Building Bazley's bound for ¹Σ⁺, ³Σ⁺ and ³Π in LiHe₃⁷⁺ (line, R = 1 bohr)

Two electrons move in the continuum around fixed nuclei: He(1), Li, He(2) and He(3) lie on a line in that order, with spacing R, where R = 1. In atomic units Ĥ = h₁ + h₂ + 1/r₁₂, with h = −∇²/2 − 2/r_He(1) − 3/r_Li − 2/r_He(2) − 2/r_He(3). Energies omit the nuclear repulsion, 4/1 + 2·6/1 + 4/2 + 6/2 + 4/3 ≈ 22.333. The point group is C∞v, of whose rotations about the z axis only multiples of 45° are used to sort the states. In each of the sectors ¹Σ⁺ (totally symmetric), ³Σ⁺ and ³Π (transforming like x), the levels are E₀ ≤ E₁ ≤ …, with each multiplet counted once. Which configurations carry the lower bound on E₀?

Bounds are rounded outwards (lower ones down, upper ones up). Gaps and percentages come from the printed numbers.

The states of h below −1.9 are counted by the eigenvalues above 1 of its Birman–Schwinger kernel. Expanding that in 2024 Sturmians, with a bound on the rest, shows that eigenvalue number 29 is at most 0.977, so there are only 28: 10×σ + 5×π + 3×δ + φ. Gaussian orbitals |i⟩ approximate those, and 2×π + 3×σ more, marked °, allow for correlation. Bounds on their residuals prove h ≥ Σ eᵢ|i⟩⟨i| − 1.9(1 − P), where P projects on all 35. These are the main ones used below, with their radius about the centre of charge, their mean inverse distance from each kind of centre (which shows where they sit) and their e:

orbital | √⟨r²⟩ | ⟨1/r_He(1)⟩ | ⟨1/r_Li⟩ | ⟨1/r_He(2)⟩ | ⟨1/r_He(3)⟩ | e
1σ | 0.708 | 0.99 | 2.88 | 1.15 | 0.54 | −9.605
2σ | 1.06 | 0.73 | 1.07 | 1.97 | 1.14 | −7.395
3σ | 1.49 | 1.75 | 1.08 | 0.74 | 0.86 | −5.995
4σ | 1.56 | 0.77 | 1.00 | 1.19 | 1.56 | −5.021
1π | 1.2 | 0.69 | 1.05 | 0.89 | 0.55 | −4.965
5σ | 1.6 | 0.63 | 0.80 | 0.83 | 0.51 | −3.947
2π | 1.6 | 0.64 | 0.72 | 0.78 | 0.68 | −3.821
3π | 2.2 | 0.56 | 0.63 | 0.58 | 0.51 | −2.922
7σ | 2.4 | 0.66 | 0.65 | 0.57 | 0.54 | −2.889
4π | 2.3 | 0.50 | 0.53 | 0.52 | 0.50 | −2.597
8σ | 2.7 | 0.43 | 0.62 | 0.54 | 0.58 | −2.487
6π° | 1.8 | 0.57 | 1.14 | 0.97 | 0.53 | −1.646
12σ° | 1.9 | 0.79 | 1.03 | 1.43 | 1.38 | −1.085
13σ° | 1.7 | 0.82 | 2.81 | 0.86 | 0.57 | −0.964

Without repulsion a configuration has its bare energy, the sum of its e. A state with an electron outside P is only known to lie above −9.605 − 1.9 = −11.505, a ceiling on every bound from these orbitals. Bazley's projection restores part of the repulsion: by Cauchy–Schwarz, 1/r₁₂ is at least the operator that is (Q r₁₂ Q)⁻¹ on a set Q of configurations and 0 elsewhere, so that replacement lowers every level. A bound is set either by an eigenvalue of the matrix inside Q or by something left outside. Q starts from the lowest configuration. Each later step adds the lowest one outside if that holds the bound down, and otherwise the one that gains most at that step. The first few give a certificate: with their bare energies D on a diagonal and a rounded matrix M ≥ Q r₁₂ Q, completing squares in D + M⁻¹ − x leaves as many negative ones as there are eigenvalues below x. That is done with the exact M⁻¹ and shown rounded, without terms under 0.0005, and rounding M and x can leave it a little below the table's row for the same configurations. The conclusions use each table's last row, and not these short certificates.

¹Σ⁺ has 13·14/2 (σ⊗σ) + 7·8/2 (π⊗π) + 3·4/2 (δ⊗δ) + 1·2/2 (φ⊗φ) = 126 configurations. From above, 256 correlated Gaussians give −17.5763, which leaves 1.6337 to recover from bare (1σ)².

added to Q | its bare energy | bound set by | E₀ ≥ | recovered
(1σ)² | −9.605 − 9.605 = −19.210 | Q's matrix | −17.902 | 80.1%
1σ 3σ | −9.605 − 5.995 = −15.600 | Q's matrix | −17.866 | 82.3%
1σ 4σ | −9.605 − 5.021 = −14.626 | Q's matrix | −17.848 | 83.4%
1σ 2σ | −9.605 − 7.395 = −17.000 | Q's matrix | −17.832 | 84.3%
1σ 13σ° | −9.605 − 0.964 = −10.569 | Q's matrix | −17.819 | 85.1%
1σ 5σ | −9.605 − 3.947 = −13.552 | Q's matrix | −17.805 | 86.0%
1σ 8σ | −9.605 − 2.487 = −12.092 | Q's matrix | −17.792 | 86.8%
all 126 |  | Q's matrix | −17.694 | 92.8%

For the first three, with x = −17.85:

rows of M | rows of M⁻¹, to four decimals | diagonal of D + M⁻¹ − x
0.765  −0.191  −0.112 | 1.3797  0.2178  0.1239 | 0.0197
−0.191  1.348  −0.243 | 0.2178  0.7961  0.1301 | 3.0461
−0.112  −0.243  1.675 | 0.1239  0.1301  0.6242 | 3.8482

The quadratic form is about 3.848(v₃ + 0.032v₁ + 0.034v₂)² + 3.042(v₂ + 0.070v₁)² + 0.0007v₁². Outside Q nothing is below 1σ 2σ at −17.000, so E₀ ≥ −17.85, against the table's −17.848.

³Σ⁺ has 13·12/2 (σ⊗σ) + 7·6/2 (π⊗π) + 3·2/2 (δ⊗δ) = 102 configurations. From above, 256 correlated Gaussians give −16.2030, which leaves 0.7970 to recover from bare 1σ 2σ.

added to Q | its bare energy | bound set by | E₀ ≥ | recovered
1σ 2σ | −9.605 − 7.395 = −17.000 | Q's matrix | −16.291 | 89.0%
2σ 3σ | −7.395 − 5.995 = −13.390 | Q's matrix | −16.269 | 91.7%
1σ 4σ | −9.605 − 5.021 = −14.626 | Q's matrix | −16.252 | 93.9%
3σ 4σ | −5.995 − 5.021 = −11.016 | Q's matrix | −16.248 | 94.4%
1σ 3σ | −9.605 − 5.995 = −15.600 | Q's matrix | −16.245 | 94.7%
2σ 7σ | −7.395 − 2.889 = −10.284 | Q's matrix | −16.242 | 95.1%
2σ 12σ° | −7.395 − 1.085 = −8.480 | Q's matrix | −16.241 | 95.2%
all 102 |  | Q's matrix | −16.222 | 97.6%

For the first three, with x = −16.253:

rows of M | rows of M⁻¹, to four decimals | diagonal of D + M⁻¹ − x
1.411  −0.322  −0.293 | 0.7579  0.1081  0.1181 | 0.0109
−0.322  2.054  0.186 | 0.1081  0.5071  −0.0366 | 3.3701
−0.293  0.186  1.710 | 0.1181  −0.0366  0.6090 | 2.2360

The quadratic form is about 3.370(v₂ + 0.032v₁ − 0.011v₃)² + 2.236(v₃ + 0.053v₁)² + 0.0011v₁². Outside Q nothing is below 1σ 3σ at −15.600, so E₀ ≥ −16.253, against the table's −16.252.

³Π has 13·7 (σ⊗π) + 7·3 (π⊗δ) + 3·1 (δ⊗φ) = 115 configurations. From above, 256 correlated Gaussians give −13.7152, which leaves 0.8548 to recover from bare 1σ 1π.

added to Q | its bare energy | bound set by | E₀ ≥ | recovered
1σ 1π | −9.605 − 4.965 = −14.570 | Q's matrix | −13.814 | 88.4%
1σ 3π | −9.605 − 2.922 = −12.527 | Q's matrix | −13.798 | 90.3%
1σ 6π° | −9.605 − 1.646 = −11.251 | Q's matrix | −13.789 | 91.4%
1π 5σ | −4.965 − 3.947 = −8.912 | Q's matrix | −13.784 | 92.0%
2σ 2π | −7.395 − 3.821 = −11.216 | Q's matrix | −13.778 | 92.7%
1σ 4π | −9.605 − 2.597 = −12.202 | Q's matrix | −13.773 | 93.2%
3σ 1π | −5.995 − 4.965 = −10.960 | Q's matrix | −13.770 | 93.6%
all 115 |  | Q's matrix | −13.739 | 97.2%

For the first three, with x = −13.79:

rows of M | rows of M⁻¹, to four decimals | diagonal of D + M⁻¹ − x
1.323  −0.284  −0.126 | 0.7916  0.1251  0.0937 | 0.0116
−0.284  2.132  −0.448 | 0.1251  0.5170  0.1487 | 1.7800
−0.126  −0.448  1.663 | 0.0937  0.1487  0.6485 | 3.1875

The quadratic form is about 3.187(v₃ + 0.029v₁ + 0.047v₂)² + 1.773(v₂ + 0.068v₁)² + 0.0007v₁². Outside Q nothing is below 1σ 2π at −13.426, so E₀ ≥ −13.79, against the table's −13.789.

Taking out of the full Q every configuration with an orbital of one symmetry lowers the bounds by:

orbitals | ¹Σ⁺ | ³Σ⁺ | ³Π
σ | 1.516 (to bare (1σ)²) | 0.778 (to bare 1σ 2σ) | 0.831 (to bare 1σ 1π)
π | 0.035 | 0.004 | 0.831 (to bare 1σ 1π)
δ | under 0.001 | under 0.001 | 0.005
φ | under 0.001 | unused | under 0.001

The full bounds took 33 s. In the vector that attains each (uncertified), the slack comes from the projected repulsion and from replacing h by e. Those two parts reach from the unrounded bound up to that vector's own true energy, and so need not add up to the gap to the Gaussians' upper bound. That gap is also given relative to the ionization energy (the ion's ground energy, from a separate trial function, less this level's upper bound: −9.601 + 17.576 = 7.975 for ¹Σ⁺, −9.601 + 16.203 = 6.602 for ³Σ⁺, −9.601 + 13.715 = 4.114 for ³Π).

sector | leading weights | true − projected repulsion | ⟨h₁ + h₂⟩ − bare | gap
¹Σ⁺ | (1σ)² 0.972, 1σ 2σ 0.013, 1σ 3σ 0.0069 | 1.5503 − 1.4226 = 0.1277 | 0.0088 | 0.1177 (1.5%)
³Σ⁺ | 1σ 2σ 0.990, 1σ 4σ 0.0038, 1σ 3σ 0.0028 | 0.7696 − 0.7555 = 0.0141 | 0.0061 | 0.0190 (0.29%)
³Π | 1σ 1π 0.985, 1σ 3π 0.0056, 1σ 2π 0.0055 | 0.8183 − 0.8000 = 0.0183 | 0.0079 | 0.0238 (0.58%)